Torsional levels of trifluoromethanesulfonic acid

Let φ be the C–S–O–H dihedral angle of trifluoromethanesulfonic acid (SMILES O=S(=O)(O)C(F)(F)F). In cm⁻¹, on 2π-periodic functions,

H = −F d²/dφ² + V, F = 20.3, V = 836 + 563 cos φ + 925 cos 2φ + 218 cos 3φ + 99 cos 4φ + 59 cos 5φ.

V was fitted to MP2/def2-TZVP energies along a relaxed scan (rms error 30 cm⁻¹), and F to the inverse reduced moment of inertia; the rounded numbers define H. Let E₀ < E₁ < … be the levels whose states are even in φ. Bound the ground level E₀ and the spacings above it, and find what they prove about the shape of trifluoromethanesulfonic acid. All claims are about this model, not about experiment.

Bounds, including derived ones, the tabulated min U and any figure marked "at least", are rounded outwards (lower ones down, upper ones up). Percentages come from the printed numbers.

Between 0° and 180°, V peaks at 0° (2700.0) and 180° (1020.0). The well at 95° has V = 0.48 and V″ = 2331.1, so its harmonic quantum is √(2·20.3·2331.1) = 307.64 and its harmonic ground level 154.30.

For any S(φ), Barta's inequality with exp S gives E₀ ≥ min U, where U = V − 20.3(S″ + S′²). A cosine series S makes U a polynomial in cos φ, whose minimum is checked by Sturm's theorem.

S = −0.645 cos φ − 1.78 cos 2φ gives U ≈ 703.1 + 503.3 cos φ + 784.7 cos 2φ + 264.6 cos 3φ + 227.6 cos 4φ + 59.0 cos 5φ, with the minima 137.5 at 75° and 137.2 at 105°.

S = −0.21 cos φ − 1.75 cos 2φ + 0.116 cos 3φ gives a U with the minima 139.5 at 79° and 139.6 at 109°.

S = −0.5585 cos φ − 2.4845 cos 2φ + 0.0128 cos 3φ − 0.163 cos 4φ gives a U with the minima 150.91 at 73°, 150.88 at 98° and 150.91 at 123°.

cosines in S | best min U found | distance to the upper bound 152.884981, relative to the zero-point energy 152 | time
1 | 0.4 | 100% | 60 ms
2 | 137.2 | 10% | 90 ms
3 | 139.5 | 8.8% | 100 ms
4 | 150.8 | 1.4% | 200 ms
6 | 152.56 | 0.21% | 300 ms
8 | 152.786 | 0.065% | 400 ms
12 | 152.868 | 0.011% | 900 ms

Excited levels need another argument. Keep cos mφ for m ≤ M. Within the omitted waves H ≥ 20.3m², and only the first 5 of them couple back, so a finite matrix bounds every level from below. That floor passes E₁ only from m ≈ √(454.8/20.3) = 4.7. The upper ends are Ritz values, and the results after this table use M = 16.

M | E₀ | E₁ | time
4 | [82, 164] | [222, 566] | 6 ms
8 | [152.865, 152.918] | [454.55, 455.25] | 8 ms
12 | [152.884973, 152.885015] | [454.83342, 454.83405] | 10 ms
16 | [152.884980, 152.884981] | [454.833571, 454.833573] | 10 ms

In this table Barta's bound with 4 cosines is passed at M = 8. The lowest harmonic level, 154.30, is too high by at least 1.4.

With E₁ in [454.833571, 454.833573], the spacing E₁ − E₀ is 301.94 to 301.95. The same truncation works in the other sector, where the bounds are subtracted before rounding. Among sin mφ, the lowest level is 0.0015728 to 0.0015729 above E₀. E₀ is about 867.1 below the lowest peak, at 180°.

Gaps and ratios use the printed bounds unless stated. Intermediate decimals and uncertified values are each rounded from full precision.